Diffusion coefficient of a generalized exclusion process with up to 3 particles a site

Each site of an infinite chain holds 0 to 3 particles. Strings of adjacent sites change at these rates:
10 ⇌ 01: 3 both ways
11 ⇌ 02: 3 both ways
12 ⇌ 03: 1 forward, 2 back
20 ⇌ 11: 3 both ways
21 ⇌ 12: 3 both ways
22 ⇌ 13: 2 forward, 4 back
30 ⇌ 21: 2 forward, 1 back
31 ⇌ 22: 4 forward, 2 back
32 ⇌ 23: 1 both ways
In equilibrium the sites are independent, and 0, 1, 2, 3 have probabilities 1/11, 2/11, 4/11, 4/11. Particles are conserved, so there is no gap: if nothing else is conserved, hydrodynamics predicts that a wave of small wave number k relaxes at the rate Dk². Bound the Green–Kubo coefficient D.

Bounds are rounded outwards (lower ones down, upper ones up). Percentages come from the printed bounds, and the one after “at least” is rounded down.

The density is 2, and the particle number's variance per site is χ = 10/11. By the Varadhan–Spohn formula, Dχ is the infimum of ΣPc(d + δG)². The sum is over the forward moves, of probability P, rate c and particle displacement d, and δG is the change in any weighted count G of local patterns. G = 0 gives Dχ ≤ (2/121)(3) + (4/121)(3) + (8/121) + (4/121)(3) + (8/121)(3) + (16/121)(2) + (4/121)(2) + (8/121)(4) + (16/121) = 150/121, so D ≤ 15/11.

Upper bounds. Let N count a pattern, with * for any site. Scaling one count optimally removes b²/A, where b = ΣPc·d·δG and A = ΣPc·δG². For G = N(13) − N(31), the flux Pc, in units of 1/14641, splits by (d, δG) as (1, −2): 448, (1, −1): 3328, (1, 0): 8662, (1, 1): 5616, (1, 2): 96. The distinct gains from a pattern of up to 2 sites that contains no 0, alone or less its mirror image:
G | b | A | D ≤
N(12) | −16/1331 | 0.5038 | 1.364
N(13) | 72/1331 | 0.6573 | 1.359
N(12) − N(21) | −32/1331 | 0.8273 | 1.363
N(13) − N(31) | 144/1331 | 0.7595 | 1.347
Together, N(13) − N(31), N(23) − N(32) and N(12) − N(21) have A = [[11120,−9056,−9344], [−9056,11040,8832], [−9344,8832,12112]]/14641 and b = (144/1331, 0, −32/1331). The weights −A⁻¹b = (−0.510, −0.304, −0.142) remove b·A⁻¹b, and give D ≤ 1.307.

Lower bounds. Take other reversible rates a, of either sign, on the same moves, such that forward minus backward rates in a window equal h(window less its last site) − h(window less its first). Then ΣPa·δG = 0 for every G, and Cauchy–Schwarz gives Dχ ≥ (ΣPad)²/Σ(Pa²/c).
With each rule padded to 2 sites, take a = 4 for 11→02, 3 for 12→03, 4 for 20→11, 7 for 21→12, 3 for 22→13, 6 for 30→21, 6 for 31→22, 2 for 32→23, and otherwise 0. Then h = 4[2] + 6[3], where brackets test a pattern. So Dχ ≥ (24/11)²/(1576/363), and D ≥ 1.206.

Optimizing over all patterns, or all such rates, within a window:
sites | independent choices of a | D ≥ | D ≤ | seconds
2 | 3 | 1.207 | 1.3067 | 0.01
3 | 3 | 1.207 | 1.3037 | 0.08
4 | 24 | 1.2987 | 1.3034 | 1
5 | 78 | 1.3002 | – | 2

So 1.3002 ≤ D ≤ 1.3034, a width of 0.25% of the upper bound. The uncorrelated estimate G = 0 is too high by at least 4.6%. With the same rates at other densities (a on 4 sites, G on 3):
density | bound from G = 0 | D ≥ | D ≤
246/931 | 2.119 | 2.092 | 2.095
54/61 | 1.545 | 1.455 | 1.465
402/151 | 1.329 | 1.317 | 1.318
9414/3259 | 1.175 | 1.173 | 1.174